# Selected configuration interaction with a rigorous bound on everything left out: 6 electrons in 5 orbitals of [CH₂=CH···H···CH₂CH=CH₂]⁻ with H1 1.12 Å from C2 and 1.79 Å from C7

The reacting complex [CH₂=CH···H···CH₂CH=CH₂]⁻, with H1 1.12 Å from C2 and 1.79 Å from C7, in a straight line. Bond lengths in Å: C2–C3 1.32. We keep 6 electrons in 5 localized RHF/6-31G orbitals, and freeze the other 34. Filled in the mean field: 1 = sp(C7), 2 = σ(H1–C2), 3 = π(C2–C3). Empty: 4 = π*(C2–C3), 5 = σ*(H1–C2). The exchange integrals (pq|pq) listed below are rounded up, to keep the repulsion positive.

H = Σ h_pq E_pq + ½ Σ (pq|rs) (E_pq E_rs − δ_qr E_ps), where E_pq = a†_p↑ a_q↑ + a†_p↓ a_q↓. It is defined by these rounded integrals, in millihartree, with h_pq = h_qp and (pq|rs) = (qp|rs) = (rs|pq). Any others are zero.
h11 = −1568, h22 = −2405, h33 = −1718, h44 = −1543, h55 = −1460, h12 = −101, h15 = −146, h25 = 13, h34 = −247
(11|11) = 535, (11|22) = 288, (11|33) = 176, (11|44) = 187, (11|55) = 358, (22|22) = 688, (22|33) = 367, (22|44) = 427, (22|55) = 622, (33|33) = 447, (33|44) = 459, (33|55) = 330, (44|44) = 504, (44|55) = 381, (55|55) = 644
(12|12) = 9, (13|13) = 1, (14|14) = 1, (15|15) = 47, (23|23) = 18, (24|24) = 32, (25|25) = 147, (34|34) = 136, (35|35) = 9, (45|45) = 17
(11|12) = 14, (11|15) = −59, (11|25) = 64, (11|34) = 28, (22|12) = 4, (22|15) = 82, (22|25) = −15, (22|34) = 115, (33|12) = −10, (33|15) = 37, (33|25) = −64, (33|34) = −16, (44|12) = −14, (44|15) = 46, (44|25) = −86, (44|34) = 18, (55|12) = 19, (55|15) = 70, (55|25) = 51, (55|34) = 98
(12|15) = 7, (12|25) = 32, (12|34) = −5, (13|23) = −2, (13|24) = −3, (13|35) = 2, (13|45) = 2, (14|23) = −3, (14|24) = −4, (14|35) = 2, (14|45) = 3, (15|25) = 5, (15|34) = 16, (23|24) = 23, (23|35) = −10, (23|45) = −14, (24|35) = −14, (24|45) = −20, (25|34) = −34, (35|45) = 11

Proved bounds are rounded outwards, and the gaps between them come from the printed numbers. Means, estimates and other approximate numbers below are rounded one at a time, so a list of them can miss its exact total in the last digit, and one that shows as zero may just be small.

Let E be the lowest energy of 6 electrons with total spin 0. Diagonalizing H among a few configurations gives an upper bound, and second-order perturbation theory estimates what the others add. The aim is to turn that estimate into a lower bound, without using any matrix element between two of the others. Write n1 = E_11, T12 = E_12 + E_21 and so on.

## A cheap bound that depends only on the occupations

Let δn = n − (2, 2, 2, 0, 0), and let X_pq be δn_p for p = q and T_pq for p < q. Let W = ½ Σ (pq|rs) X_pq X_rs, summed over p ≤ q and r ≤ s. Then H − W is a one-electron operator, which is h plus the mean field's Hartree potential, less its Hartree energy and the self-interaction ½ Σ (pr|rq) E_pq:
H − W = −6816 + 133.5 δn1 − 166 δn2 − 43.5 δn3 + 258 δn4 + 728 δn5 − 93.5 T12 − 50 T15 − 23.5 T25 − 11 T34
Completing the square on each T in W leaves a screened repulsion between the δn alone. Rounded, with its diagonal lowered until an exact Cholesky factorization shows that W − W′ is a sum of squares, it is
W′ = 172.5 δn1² + 238 δn2² + 183.5 δn3² + 198 δn4² + 232.5 δn5² + 378 δn1 δn2 + 285 δn1 δn3 + 307 δn1 δn4 + 385 δn1 δn5 + 319 δn2 δn3 + 342 δn2 δn4 + 448 δn2 δn5 + 372 δn3 δn4 + 326 δn3 δn5 + 352 δn4 δn5
Squaring a_p ± a_q and its adjoint shows that ±T_pq is at most n_p + n_q, at most 4 − n_p − n_q, and so at most 2. Bound each T in H − W by the first of these if the mean field puts fewer than two electrons in p and q, by the second if it puts more, and otherwise by 2. Then H ≥ M, where
M = −6985 + 227 δn1 − 72.5 δn2 − 43.5 δn3 + 258 δn4 + 728 δn5 + W′

From here on, write the occupations in a row, and measure energies from that of the mean-field determinant 22200, which is −6444. M is −541 there, so it is a poor bound by itself. But it is positive for most occupations, and only seven of the 45 ways to occupy the orbitals with this spin have M ≤ 0:
22200: −541, 22110: −230, 21210: −116.5, 12210: −446.5, 12201: −20, 12120: −133.5, 02220: −225

## Completing the square on the coupling

Let P project on some chosen occupations, with all their spin couplings, and Q on the rest. Take an energy L below the M of all the rest, and let D = Q (M − L) Q and C = Q H P. Then
H − L = (D + C)† D⁻¹ (D + C) + Q (H − M) Q + [P (H − L) P − C† D⁻¹ C].
The first two terms are nonnegative, so E ≥ L whenever the small matrix in brackets is. That matrix is second-order perturbation theory, with M in its denominators in place of the true energies. In each round below, the matrix in brackets was checked to be positive in exact arithmetic, and the upper bound, which is the lowest eigenvalue of PHP rounded up, was checked too. We stop if the two bounds differ by less than 1 millihartree plus 12% of the upper bound's size. Start with P as the occupations just listed.

## Round 1

P has seven states. The upper bound is 0.0, and the highest L that works is −116.9. The lowest eigenvector x of the matrix in brackets has its main weights of about 1.00 on 22200.
For the main occupations outside P, the table shows the length v of the part of Hx that has them, the mean energy H̄ of that part, and how much it lowers the energy of x in perturbation theory and in the bound. The table has up to ten of them, those for which its last column is largest.

| occupations | v | H̄ | M | v²/(H̄ − L) | v²/(M − L) |
| --- | --- | --- | --- | --- | --- |
| 22020 | 138.5 | 663 | 100 | 24.6 | 88.4 |
| 22002 | 9.8 | 2111 | 1362 | 0.0 | 0.1 |
| 21111 | 60.5 | 1421 | 596 | 2.4 | 5.1 |
| 20220 | 30.0 | 1284 | 496 | 0.6 | 1.5 |
| 20202 | 145.9 | 1920 | 1150 | 10.5 | 16.8 |
| 20112 | 8.5 | 2359 | 1467 | 0.0 | 0.0 |
| 12111 | 32.4 | 1292 | 295 | 0.7 | 2.5 |
| 11220 | 6.4 | 1023 | 103 | 0.0 | 0.2 |
| 11202 | 6.7 | 1638 | 813 | 0.0 | 0.0 |
| 02202 | 50.0 | 1985 | 541 | 1.2 | 3.8 |

Summed over everything outside P, with unrounded values, the energy of x is lowered by about 40.2 in perturbation theory and by 118.6 in the bound.
In the table, the difference is largest for 22020, so move that into P.

## Round 2

P has eight states. The upper bound is −26.9, and the highest L that works is −56.2. The lowest eigenvector x of the matrix in brackets has its main weights of about 0.97 on 22200 and 0.03 on 22020.

| occupations | v | H̄ | M | v²/(H̄ − L) | v²/(M − L) |
| --- | --- | --- | --- | --- | --- |
| 21111 | 51.9 | 1357 | 596 | 1.9 | 4.1 |
| 21021 | 7.6 | 1714 | 929 | 0.0 | 0.1 |
| 20220 | 27.5 | 1284 | 496 | 0.6 | 1.4 |
| 20202 | 143.5 | 1920 | 1150 | 10.4 | 17.1 |
| 20022 | 26.9 | 2559 | 1803 | 0.3 | 0.4 |
| 12111 | 26.5 | 1288 | 295 | 0.5 | 2.0 |
| 11220 | 6.6 | 1023 | 103 | 0.0 | 0.3 |
| 11202 | 6.5 | 1638 | 813 | 0.0 | 0.0 |
| 02202 | 49.9 | 1985 | 541 | 1.2 | 4.2 |
| 02022 | 8.6 | 2792 | 1198 | 0.0 | 0.1 |

Summed over everything outside P, with unrounded values, the energy of x is lowered by about 15.1 in perturbation theory and by 29.6 in the bound.
In the table, the difference is largest for 21111, 20202, 12111 and 02202, so move those into P.

## Round 3

P has 14 states. The upper bound is −41.0, and the highest L that works is −44.1. The lowest eigenvector x of the matrix in brackets has its main weights of about 0.95 on 22200 and 0.04 on 22020.

Summed over everything outside P, with unrounded values, the energy of x is lowered by about 1.5 in perturbation theory and by 3.2 in the bound.
The two bounds are now close, so stop here.

## Result

So −6488.1 ≤ E ≤ −6485.0 is proved for this Hamiltonian. The window is 3.1 millihartree wide, against the 41 by which the upper bound lies below the mean-field determinant. Diagonalizing in floating point gives E ≈ −6486.6, which isn't part of the proof.

# The same method for 6 electrons in 5 orbitals of [CH₂=CH···H···CH₂CH=CH₂]⁻ with H1 1.48 Å from C2 and 1.21 Å from C7

The reacting complex [CH₂=CH···H···CH₂CH=CH₂]⁻, with H1 1.48 Å from C2 and 1.21 Å from C7, in a straight line. Bond lengths in Å: C2–C3 1.32. We keep 6 electrons in 5 localized RHF/6-31G orbitals, and freeze the other 34. Filled in the mean field: 1 = σ(H1–C7), 2 = σ(H1–C2), 3 = π(C2–C3). Empty: 4 = π*(C2–C3), 5 = σ*(C2–H1–C7). The exchange integrals (pq|pq) listed below are rounded up, to keep the repulsion positive.

H = Σ h_pq E_pq + ½ Σ (pq|rs) (E_pq E_rs − δ_qr E_ps), where E_pq = a†_p↑ a_q↑ + a†_p↓ a_q↓. It is defined by these rounded integrals, in units of 5 millihartree, with h_pq = h_qp and (pq|rs) = (qp|rs) = (rs|pq). Any others are zero.
h11 = −396, h22 = −431, h33 = −335, h44 = −308, h55 = −272, h12 = −41, h15 = 42, h25 = −7, h34 = −47
(11|11) = 125, (11|22) = 66, (11|33) = 39, (11|44) = 43, (11|55) = 112, (22|22) = 122, (22|33) = 72, (22|44) = 88, (22|55) = 93, (33|33) = 89, (33|44) = 90, (33|55) = 52, (44|44) = 102, (44|55) = 61, (55|55) = 127
(12|12) = 4, (15|15) = 25, (23|23) = 4, (24|24) = 8, (25|25) = 17, (34|34) = 26, (35|35) = 1, (45|45) = 2
(11|12) = 3, (11|15) = 4, (11|25) = −19, (11|34) = 7, (22|12) = 5, (22|15) = −18, (22|25) = 15, (22|34) = 22, (33|15) = −7, (33|25) = 12, (33|34) = −5, (44|12) = 1, (44|15) = −9, (44|25) = 17, (44|34) = 6, (55|12) = 8, (55|15) = −15, (55|25) = −14, (55|34) = 13
(12|15) = −8, (12|25) = −3, (15|25) = 2, (15|34) = −3, (23|24) = 5, (23|35) = 1, (23|45) = 2, (24|35) = 2, (24|45) = 3, (25|34) = 6, (35|45) = 1

Let E be the lowest energy of 6 electrons with total spin 0.

## A cheap bound that depends only on the occupations

Let δn = n − (2, 2, 2, 0, 0), and let X_pq be δn_p for p = q and T_pq for p < q. Let W = ½ Σ (pq|rs) X_pq X_rs, summed over p ≤ q and r ≤ s. Then H − W is a one-electron operator, which is h plus the mean field's Hartree potential, less its Hartree energy and the self-interaction ½ Σ (pr|rq) E_pq:
H − W = −1373 − 13 δn1 + 11.5 δn2 + 5 δn3 + 65 δn4 + 156 δn5 − 30 T12 + 7 T15 + 10.5 T25 − 2.5 T34
Completing the square on each T in W leaves a screened repulsion between the δn alone. Rounded, with its diagonal lowered until an exact Cholesky factorization shows that W − W′ is a sum of squares, it is
W′ = 45 δn1² + 41 δn2² + 36 δn3² + 39.5 δn4² + 47 δn5² + 77 δn1 δn2 + 62 δn1 δn3 + 65 δn1 δn4 + 88 δn1 δn5 + 62 δn2 δn3 + 64 δn2 δn4 + 83 δn2 δn5 + 74 δn3 δn4 + 65 δn3 δn5 + 69 δn4 δn5
Squaring a_p ± a_q and its adjoint shows that ±T_pq is at most n_p + n_q, at most 4 − n_p − n_q, and so at most 2. Bound each T in H − W by the first of these if the mean field puts fewer than two electrons in p and q, by the second if it puts more, and otherwise by 2. Then H ≥ M, where
M = −1413 + 17 δn1 + 41.5 δn2 + 5 δn3 + 65 δn4 + 156 δn5 + W′

From here on, write the occupations in a row, and measure energies from that of the mean-field determinant 22200, which is −1296. M is −117 there, so it is a poor bound by itself. But it is positive for most occupations, and only six of the 45 ways to occupy the orbitals with this spin have M ≤ 0:
22200: −117, 22110: −55.5, 21210: −77, 21120: −12.5, 20220: −4, 12210: −49.5

## Completing the square on the coupling

In each round below, the matrix in brackets was checked to be positive in exact arithmetic, and the upper bound, which is the lowest eigenvalue of PHP rounded up, was checked too. Start with P as the occupations just listed.

## Round 1

P has six states. The upper bound is −0.40, and the highest L that works is −27.02. The lowest eigenvector x of the matrix in brackets has its main weights of about 0.98 on 22200.

| occupations | v | H̄ | M | v²/(H̄ − L) | v²/(M − L) |
| --- | --- | --- | --- | --- | --- |
| 22020 | 27.75 | 139.0 | 9 | 4.64 | 21.38 |
| 21201 | 2.50 | 181.0 | 2.5 | 0.03 | 0.21 |
| 21111 | 11.52 | 256.4 | 66 | 0.47 | 1.43 |
| 20202 | 16.81 | 391.0 | 132 | 0.68 | 1.78 |
| 12201 | 2.13 | 202.0 | 26 | 0.02 | 0.09 |
| 12111 | 6.47 | 296.5 | 88.5 | 0.13 | 0.36 |
| 11220 | 1.49 | 224.0 | 17.5 | 0.01 | 0.05 |
| 11202 | 2.81 | 333.0 | 145.5 | 0.02 | 0.05 |
| 02202 | 24.80 | 382.0 | 177 | 1.50 | 3.01 |
| 02112 | 3.05 | 481.0 | 240.5 | 0.02 | 0.03 |

Summed over everything outside P, with unrounded values, the energy of x is lowered by about 7.53 in perturbation theory and by 28.43 in the bound.
In the table, the difference is largest for 22020, so move that into P.

## Round 2

P has seven states. The upper bound is −5.01, and the highest L that works is −12.16. The lowest eigenvector x of the matrix in brackets has its main weights of about 0.97 on 22200 and 0.03 on 22020.

| occupations | v | H̄ | M | v²/(H̄ − L) | v²/(M − L) |
| --- | --- | --- | --- | --- | --- |
| 21201 | 1.38 | 181.0 | 2.5 | 0.01 | 0.13 |
| 21111 | 9.58 | 250.8 | 66 | 0.35 | 1.17 |
| 20202 | 16.55 | 391.0 | 132 | 0.68 | 1.90 |
| 20022 | 2.92 | 508.0 | 266 | 0.02 | 0.03 |
| 12201 | 1.58 | 202.0 | 26 | 0.01 | 0.07 |
| 12111 | 5.02 | 296.5 | 88.5 | 0.08 | 0.25 |
| 11220 | 3.90 | 224.0 | 17.5 | 0.06 | 0.51 |
| 11202 | 2.78 | 333.0 | 145.5 | 0.02 | 0.05 |
| 02202 | 24.56 | 382.0 | 177 | 1.53 | 3.19 |
| 02022 | 4.18 | 539.0 | 307 | 0.03 | 0.05 |

Summed over everything outside P, with unrounded values, the energy of x is lowered by about 2.83 in perturbation theory and by 7.43 in the bound.
In the table, the difference is largest for 21111, 20202, 11220 and 02202, so move those into P.

## Round 3

P has twelve states. The upper bound is −7.58, and the highest L that works is −9.48. The lowest eigenvector x of the matrix in brackets has its main weights of about 0.95 on 22200 and 0.03 on 22020.

| occupations | v | H̄ | M | v²/(H̄ − L) | v²/(M − L) |
| --- | --- | --- | --- | --- | --- |
| 21201 | 5.64 | 181.0 | 2.5 | 0.17 | 2.66 |
| 21021 | 2.15 | 309.0 | 132.5 | 0.01 | 0.03 |
| 20112 | 4.84 | 470.0 | 197.5 | 0.05 | 0.11 |
| 20022 | 6.08 | 508.0 | 266 | 0.07 | 0.13 |
| 12201 | 0.85 | 202.0 | 26 | 0.00 | 0.02 |
| 12111 | 6.36 | 294.9 | 88.5 | 0.13 | 0.41 |
| 12021 | 0.84 | 350.0 | 154 | 0.00 | 0.00 |
| 11202 | 1.51 | 333.0 | 145.5 | 0.01 | 0.01 |
| 02022 | 5.71 | 539.0 | 307 | 0.06 | 0.10 |
| 00222 | 1.14 | 538.0 | 282 | 0.00 | 0.00 |

Summed over everything outside P, with unrounded values, the energy of x is lowered by about 0.51 in perturbation theory and by 3.50 in the bound.
In the table, the difference is largest for 21201, so move that into P.

## Round 4

P has 13 states. The upper bound is −7.61, and the highest L that works is −8.26. The lowest eigenvector x of the matrix in brackets has its main weights of about 0.96 on 22200 and 0.03 on 22020.

Summed over everything outside P, with unrounded values, the energy of x is lowered by about 0.27 in perturbation theory and by 0.67 in the bound.
The two bounds are now close, so stop here.

## Result

So −1304.26 ≤ E ≤ −1303.61 is proved for this Hamiltonian. The window is 0.65 wide (about 3.3 millihartree), against the 7.61 by which the upper bound lies below the mean-field determinant. Diagonalizing in floating point gives E ≈ −1303.88, which isn't part of the proof.

# The same method for 6 electrons in 5 orbitals of [CH₂=CH···H···CH₂CH=CH₂]⁻ with H1 2.37 Å from C2 and 1.10 Å from C7

The reacting complex [CH₂=CH···H···CH₂CH=CH₂]⁻, with H1 2.37 Å from C2 and 1.10 Å from C7, in a straight line. Bond lengths in Å: C2–C3 1.32. We keep 6 electrons in 5 localized RHF/6-31G orbitals, and freeze the other 34. Filled in the mean field: 1 = σ(H1–C7), 2 = sp(C2), 3 = π(C2–C3). Empty: 4 = π*(C2–C3), 5 = σ*(H1–C7). The exchange integrals (pq|pq) listed below are rounded up, to keep the repulsion positive.

H = Σ h_pq E_pq + ½ Σ (pq|rs) (E_pq E_rs − δ_qr E_ps), where E_pq = a†_p↑ a_q↑ + a†_p↓ a_q↓. It is defined by these rounded integrals, in units of 10 millihartree, with h_pq = h_qp and (pq|rs) = (qp|rs) = (rs|pq). Any others are zero.
h11 = −191, h22 = −183, h33 = −156, h44 = −141, h55 = −112, h12 = −5, h15 = −14, h25 = 5, h34 = −19
(11|11) = 67, (11|22) = 24, (11|33) = 16, (11|44) = 17, (11|55) = 62, (22|22) = 59, (22|33) = 35, (22|44) = 44, (22|55) = 28, (33|33) = 45, (33|44) = 45, (33|55) = 18, (44|44) = 51, (44|55) = 20, (55|55) = 63
(12|12) = 1, (15|15) = 16, (23|23) = 2, (24|24) = 4, (25|25) = 3, (34|34) = 13, (45|45) = 1
(11|12) = −1, (11|25) = 5, (11|34) = 2, (22|12) = 1, (22|15) = 5, (22|25) = −6, (22|34) = 10, (33|15) = 2, (33|25) = −4, (33|34) = −3, (44|15) = 3, (44|25) = −6, (44|34) = 4, (55|15) = 4, (55|25) = 5, (55|34) = 3
(12|15) = 2, (15|34) = 1, (23|24) = 2, (23|45) = −1, (24|45) = −1, (25|34) = −2

Let E be the lowest energy of 6 electrons with total spin 0.

## A cheap bound that depends only on the occupations

Let δn = n − (2, 2, 2, 0, 0), and let X_pq be δn_p for p = q and T_pq for p < q. Let W = ½ Σ (pq|rs) X_pq X_rs, summed over p ≤ q and r ≤ s. Then H − W is a one-electron operator, which is h plus the mean field's Hartree potential, less its Hartree energy and the self-interaction ½ Σ (pr|rq) E_pq:
H − W = −631 − 19 δn1 + 18.5 δn2 + 6 δn3 + 36.5 δn4 + 62.5 δn5 − 5 T12 − 2 T15 − 5 T25 − 2.5 T34
Completing the square on each T in W leaves a screened repulsion between the δn alone. Rounded, with its diagonal lowered until an exact Cholesky factorization shows that W − W′ is a sum of squares, it is
W′ = 27 δn1² + 20.5 δn2² + 17.5 δn3² + 18.5 δn4² + 24.5 δn5² + 32 δn1 δn2 + 25 δn1 δn3 + 27 δn1 δn4 + 50 δn1 δn5 + 29 δn2 δn3 + 31 δn2 δn4 + 34 δn2 δn5 + 36 δn3 δn4 + 27 δn3 δn5 + 29 δn4 δn5
Squaring a_p ± a_q and its adjoint shows that ±T_pq is at most n_p + n_q, at most 4 − n_p − n_q, and so at most 2. Bound each T in H − W by the first of these if the mean field puts fewer than two electrons in p and q, by the second if it puts more, and otherwise by 2. Then H ≥ M, where
M = −650 − 14 δn1 + 23.5 δn2 + 6 δn3 + 36.5 δn4 + 62.5 δn5 + W′

From here on, write the occupations in a row, and measure energies from that of the mean-field determinant 22200, which is −595. M is −55 there, so it is a poor bound by itself. But it is positive for most occupations, and only five of the 45 ways to occupy the orbitals with this spin have M ≤ 0:
22200: −55, 22110: −24.5, 21210: −34, 21201: −5, 21120: −4.5

## Completing the square on the coupling

In each round below, the matrix in brackets was checked to be positive in exact arithmetic, and the upper bound, which is the lowest eigenvalue of PHP rounded up, was checked too. Start with P as the occupations just listed.

## Round 1

P has five states. The upper bound is −0.02, and the highest L that works is −13.36. The lowest eigenvector x of the matrix in brackets has its main weights of about 0.98 on 22200 and 0.02 on 22110.

| occupations | v | H̄ | M | v²/(H̄ − L) | v²/(M − L) |
| --- | --- | --- | --- | --- | --- |
| 22020 | 14.13 | 72.0 | 6 | 2.34 | 10.31 |
| 21111 | 4.69 | 111.4 | 25.5 | 0.18 | 0.57 |
| 20220 | 3.57 | 68.0 | 3 | 0.16 | 0.78 |
| 20202 | 3.43 | 204.0 | 67 | 0.05 | 0.15 |
| 20112 | 0.25 | 237.0 | 97.5 | 0.00 | 0.00 |
| 12201 | 0.41 | 100.0 | 23 | 0.00 | 0.00 |
| 12111 | 2.16 | 146.5 | 53.5 | 0.03 | 0.07 |
| 12021 | 0.25 | 173.0 | 84 | 0.00 | 0.00 |
| 02202 | 15.77 | 174.0 | 104 | 1.33 | 2.12 |
| 02112 | 2.01 | 221.0 | 134.5 | 0.02 | 0.03 |

Summed over everything outside P, with unrounded values, the energy of x is lowered by about 4.10 in perturbation theory and by 14.03 in the bound.
In the table, the difference is largest for 22020, so move that into P.

## Round 2

P has six states. The upper bound is −2.36, and the highest L that works is −6.58. The lowest eigenvector x of the matrix in brackets has its main weights of about 0.97 on 22200 and 0.02 on 22020.

| occupations | v | H̄ | M | v²/(H̄ − L) | v²/(M − L) |
| --- | --- | --- | --- | --- | --- |
| 21111 | 3.84 | 111.1 | 25.5 | 0.13 | 0.46 |
| 21021 | 1.22 | 131.0 | 56 | 0.01 | 0.02 |
| 20220 | 3.54 | 68.0 | 3 | 0.17 | 1.31 |
| 20202 | 3.41 | 204.0 | 67 | 0.06 | 0.16 |
| 20022 | 0.47 | 250.0 | 128 | 0.00 | 0.00 |
| 12201 | 0.20 | 100.0 | 23 | 0.00 | 0.00 |
| 12111 | 1.69 | 146.5 | 53.5 | 0.02 | 0.05 |
| 12021 | 0.40 | 173.0 | 84 | 0.00 | 0.00 |
| 02202 | 15.70 | 174.0 | 104 | 1.36 | 2.23 |
| 02022 | 2.50 | 248.0 | 165 | 0.02 | 0.04 |

Summed over everything outside P, with unrounded values, the energy of x is lowered by about 1.77 in perturbation theory and by 4.27 in the bound.
In the table, the difference is largest for 21111, 20220 and 02202, so move those into P.

## Round 3

P has ten states. The upper bound is −4.04, and the highest L that works is −4.37. The lowest eigenvector x of the matrix in brackets has its main weights of about 0.96 on 22200 and 0.03 on 22020.

Summed over everything outside P, with unrounded values, the energy of x is lowered by about 0.15 in perturbation theory and by 0.33 in the bound.
The two bounds are now close, so stop here.

## Result

So −599.37 ≤ E ≤ −599.04 is proved for this Hamiltonian. The window is 0.33 wide (about 3.3 millihartree), against the 4.04 by which the upper bound lies below the mean-field determinant. Diagonalizing in floating point gives E ≈ −599.19, which isn't part of the proof.